The dipole moment μ_z of BeS⁻ from energy bounds alone

BeS⁻ has a bond of 1.82 Å, with z pointing from Be to S. Ĥ is the Coulomb Hamiltonian of 9 electrons (12 more are frozen) in 8 orbitals: 5σ² 6σ² 2π⁴ 7σ¹ of Hartree–Fock (ROHF) in aug-cc-pVDZ, and the 3 virtual combinations closest to the ANO-RCC-MB space. Its rounded integrals define a finite-basis problem, not the continuum one. Energies are in mEh, with totals counted from E(ROHF) = −412.215 Eh. The spin-averaged Fock levels are 5σ −645 (78% on S), 6σ −208 (87% on S), 2π −126 (85% on S), 7σ 63 (98% on Be), 3π 359 (85% on Be) and 8σ 636 (66% on Be). Percentages are uncertified weights of orbitals on atoms and, below, of vectors in excitations i → a of the ROHF determinant (only the largest are listed).

ψ is the lowest of 616 ²A₁ states (in C₂v), and A is the dipole moment μ_z, Σqz over all charges q, about the centre of nuclear charge (in D). Operators are projected on these states. Enclose ⟨A⟩ in ψ from the concavity of the lowest energy of Ĥ + λA, using a sharp floor under the second level and these trial states, found anew at each λ in fixed orbitals: configuration interaction truncated by excitation rank. Bounds are rounded outwards. Widths are taken from the printed bounds; other table entries, intermediate steps and diagnostics use unrounded values.

As exceptions, the worked example's bounds on ⟨A⟩, its δ, each λ* and ratios quoted in the text come from the printed numbers. The Ritz bound U is rounded up, and Temple's L down.

Shell by shell, ROHF gives −3.494 (frozen electrons) − 2×0.858 (5σ) − 2×1.337 (6σ) − 4×0.708 (2π) + 11.228 (7σ) ≈ 0.51. A's spectrum lies between A₋ = −15.6 and A₊ = 58.6. With ψ as a trial state, the lowest ²A₁ level of Ĥ + λ(A − 0.5) obeys E₀(λ) ≤ E₀(0) + λ(⟨A⟩ − 0.5). So ⟨A⟩ is enclosed by a Ritz bound U ≥ E₀(0) and Temple's L = E − σ²/(β − E) ≤ E₀(±λ), where E and σ are a trial state's mean energy and spread. β is the second level (at λ = 0, 69% 6σ → 7σ) rounded down, and is proved by an untimed Cholesky factorization after lifting the lowest state. λ is in mEh per D.

CISDT (258 functions) has U = −35.23. At λ = 5, L = −32.790 − 22.983²/(171 + 32.790) ≈ −35.39, so ⟨A⟩ ≥ 0.5 + (−35.39 + 35.23)/5 ≈ 0.4. At λ = −5, L = −42.974 − 38.343²/(99 + 42.974) ≈ −53.33, so ⟨A⟩ ≤ 0.5 + (−35.23 + 53.33)/5 ≈ 4.2.
λ | E | σ | β | L | ⟨A⟩
−20 | −106.10 | 60.6 | −47 | −168.25 | ≤ 7.2
−10 | −56.56 | 46.6 | 55 | −76.06 | ≤ 4.6
−5 | −42.97 | 38.3 | 99 | −53.33 | ≤ 4.2
−2 | −37.67 | 33.3 | 123 | −44.57 | ≤ 5.2
−1 | −36.34 | 31.7 | 131 | −42.34 | ≤ 7.7
0 | −35.23 | 30.1 | 138 | −40.45 | –
1 | −34.33 | 28.5 | 145 | −38.87 | ≥ −3.2
2 | −33.64 | 27.0 | 152 | −37.57 | ≥ −0.7
5 | −32.79 | 23.0 | 171 | −35.39 | ≥ 0.4
10 | −35.25 | 18.8 | 196 | −36.78 | ≥ 0.3
20 | −53.67 | 21.7 | 224 | −55.37 | ≥ −0.6

Summed over excited states, the uncertified curvature −E₀″(0) is χ = 2×1.93²/237 (77% 2π → 3π) + 2×3.42²/313 (81% 2π → 3π) + 2×3.27²/452 (53% 7σ → 8σ) + 2×2.49²/603 (52% 6σ → 8σ) + … ≈ 0.216. If the uncertainty δ = U − L(0) = 5.22 and χ stayed constant, ±λ would give a width of 2δ/λ + χλ, which is least, 3.0, at λ* = √(10.44/0.216) ≈ 7.0. Of the actual 3.8, rounding aside, about 65% comes from the errors of L, 30% from curvature and the rest from the error of U. Upper bounds E cannot replace L: doing so at λ = ±0.2 would claim [1.482, 1.525], and miss the true 1.561.

For each trial space, trying round λ in a range set by λ*, the excitation gap and A's spread, and with the width in units of 1.05, the distance from ROHF's 0.51 to the uncertified true 1.56:
trial | dimension | ms each | δ | λ* | best λ tried | lower | upper | width
ROHF | 1 | <0.1 | 240 | 47 | 20, −5 | −12 | A₊ | 67
CIS | 12 | 0.2 | 230 | 46 | 20, −50 | −5 | 33 | 36
CISD | 79 | 0.6 | 25 | 15 | 20, −10 | −1.7 | 5.6 | 7.0
CISDT | 258 | 3 | 5.2 | 7.0 | ±5 | 0.4 | 4.2 | 3.6
CISDTQ | 478 | 14 | 1.3 | 3.5 | ±5 | 0.8 | 2.5 | 1.6
CISDTQ5 | 588 | 31 | 0.017 | 0.40 | ±0.5 | 1.47 | 1.65 | 0.17
CISDTQ56 | 614 | 37 | 4.2×10⁻⁵ | 0.020 | ±0.02 | 1.5568 | 1.5654 | 0.0082

From CISDT to CISDTQ56, δ shrinks 120000-fold and the width 440-fold. The ROHF value, 0.50893, is first excluded by CISDTQ, and CISDTQ56 proves that correlation in this space raises ⟨A⟩ by 1.0478 to 1.0565 D. ⟨A⟩ is positive, as CISDT is the first to prove. Of the uncertified shift, 1.05, changes of occupation (chiefly 5σ −0.005, 6σ −0.020, 2π −0.067, 3π +0.075 and 8σ +0.019) supply 0.58. The other 0.47 is off-diagonal, A_pq times the density matrix, with its largest terms from 2π–3π (4×2.91×0.0579 ≈ 0.67) and 7σ–8σ (2×2.67×(−0.0259) ≈ −0.14).

Varying Be–S, with new orbitals but λ kept near its best value above, CISDTQ56 gives:
Be–S | ROHF value | β − U | δ | λ | lower | upper
1.60 Å | 1.46 | 197 | 9.9×10⁻⁵ | ±0.05 | 2.234 | 2.248
1.82 Å | 0.51 | 174 | 4.2×10⁻⁵ | ±0.02 | 1.5568 | 1.5654
2.10 Å | −0.62 | 134 | 1.7×10⁻⁵ | ±0.01 | 0.7907 | 0.7970
2.50 Å | −1.65 | 80 | 6.6×10⁻⁵ | ±0.02 | 0.186 | 0.201

So ⟨A⟩ falls at each step from 1.60 Å to 2.50 Å.